Confining the equilibrium size of ²Σ⁺ in three electrons on charges 1, 1, 1/2 and 1 (line)

Three electrons move in the continuum around fixed point charges: X(1), X(2), X(3) and X(4) lie on a line in that order, with spacing R. In atomic units Ĥ = h₁ + h₂ + h₃ + 1/r₁₂ + 1/r₁₃ + 1/r₂₃ + C/R, with h = −∇²/2 − 1/r_X(1) − 1/r_X(2) − (1/2)/r_X(3) − 1/r_X(4). Here C/R is the centres' exact repulsion, so C is 2·(1/2)/1 + 1/1 + (1/2)/2 + 1/2 + 1/3 ≈ 3.083. The point group is C∞v, of whose rotations about the z axis only multiples of 45° are used to sort the states. E(R) is the lowest level in ²Σ⁺ (totally symmetric). Where is its minimum, with the shape held fixed?

Bounds are rounded outwards (lower ones down, upper ones up), C is rounded down in the bound for small R, and each chord's constant term comes from its rounded slope. Gaps and percentages come from the printed numbers, and the gaps are rounded up.

At each size, h is replaced by certified lower bounds on its levels, and 1/r₁₂ by the smaller (Q r₁₂ Q)⁻¹ on a set Q of orbital pairs. That is Bazley's lower bound on E, and it also gives a ρ below the next level. A normalized ψ of K correlated Gaussians gives the upper bound λ, with residual r = (Ĥ − λ)ψ. For a shift c that makes Ĥ + c positive, (Ĥ − E)(Ĥ − ρ)/(Ĥ + c) ≥ 0. This weighted form of Temple's inequality puts E within the gap μ(ρ + c)/(ρ − λ) of λ, for a certified μ ≥ ⟨r|(Ĥ + c)⁻¹|r⟩, rounded up far enough to cover the rounding of λ. An uncertified scan with a small basis locates the well and guides the choice of sizes. At R = 1.7, where ρ = −1.483 and c = 6.387:

K | λ | weighted gap
16 | −1.635 | 0.0310·4.904/0.152 ≤ 1.001
32 | −1.648 | 0.0153·4.904/0.165 ≤ 0.455
64 | −1.654 | 0.00578·4.904/0.171 ≤ 0.166
128 | −1.6561 | 0.00171·4.904/0.1731 ≤ 0.0485
256 | −1.6567 | 0.000453·4.904/0.1737 ≤ 0.0128

The well's lowest upper bound is U = −1.6567, at R = 1.7. Other sizes, each with its own c, can do with fewer Gaussians where they lie well above that:

R | Bazley | ρ | K | λ | weighted gap | best lower bound L | seconds
0.45 | 0.4406 | 0.615 | 16 | 0.562 | 0.0759·11.264/0.053 ≤ 16.131 | 0.4406 | 26
1 | −1.5034 | −1.101 | 256 | −1.44911 | 0.000556·6.116/0.34811 ≤ 0.00977 | −1.45888 | 210
1.4 | −1.6693 | −1.390 | 256 | −1.6354 | 0.000503·5.208/0.2454 ≤ 0.0107 | −1.6461 | 200
1.7 | −1.6965 | −1.483 | 256 | −1.6567 | 0.000453·4.904/0.1737 ≤ 0.0128 | −1.6695 | 200
2.15 | −1.6527 | −1.496 | 256 | −1.6348 | 0.000380·4.67/0.1388 ≤ 0.0128 | −1.6476 | 200
2.7 | −1.6085 | −1.507 | 256 | −1.5899 | 0.000306·3.852/0.0829 ≤ 0.0143 | −1.6042 | 200
4 | −1.5327 | −1.512 | 64 | −1.520 | 0.00305·3.858/0.008 ≤ 1.471 | −1.5327 | 38
6.5 | −1.5053 | −1.506 | 16 | −1.4961 | no bound | −1.5053 | 35

Scaling lengths by R turns R²Ĥ into a kinetic energy plus R times a fixed potential, so R²E is concave and lies above its chords. Between sizes a and b, R²(E − U) is therefore at least its own chord less |U|(R − a)(b − R). Give each size with L > U the reach w = R√((L − U)/|U|), rounded down. By Cauchy–Schwarz, E stays above U between two sizes whose reaches add up to more than the step between them:

R | L − U | w | w + next w, against the step
0.45 | 2.0973 | 0.506 | 0.851 > 0.55
1 | 0.19782 | 0.345 | 0.456 > 0.4
1.4 | 0.0106 | 0.111 | —
1.7 | −0.0128 | no reach | —
2.15 | 0.0091 | 0.159 | 0.639 > 0.55
2.7 | 0.0525 | 0.48 | 1.57 > 1.3
4 | 0.1240 | 1.09 | 3.05 > 2.5
6.5 | 0.1514 | 1.96 | —

For small R, uniting the centres and dropping the electrons' repulsion (1s² 2s, charge 7/2) gives E ≥ −13.78125 + 3.0833/R, which is at least 1.63 up to R = 0.2. Its reach there is 0.281, and 0.787 > 0.25 joins it to R = 0.45. Over R ≤ 6.5, then, E is lowest between R = 1.4 and 2.15 (±21%), which proves a local minimum. The chords there, rounded down to R²E ≥ 4.2334 − 5.3284R and 5.7197 − 6.2027R, keep E above −1.677 and −1.682, so that minimum is in [−1.682, −1.6567]. Reaching R = 6.5 from there costs at least 0.1514. The minimum is between 0.1567 and 0.182 below separated centres with one 1s electron on a charge 1, one 1s electron on another charge 1 and one 1s electron on another charge 1 (−1/2 − 1/2 − 1/2 = −1.5), a depth known to ±7.5%. Other ways of breaking up, or of changing shape, may lie lower. Bazley's bounds alone first exceed U at R = 1 and 2.15, going outwards.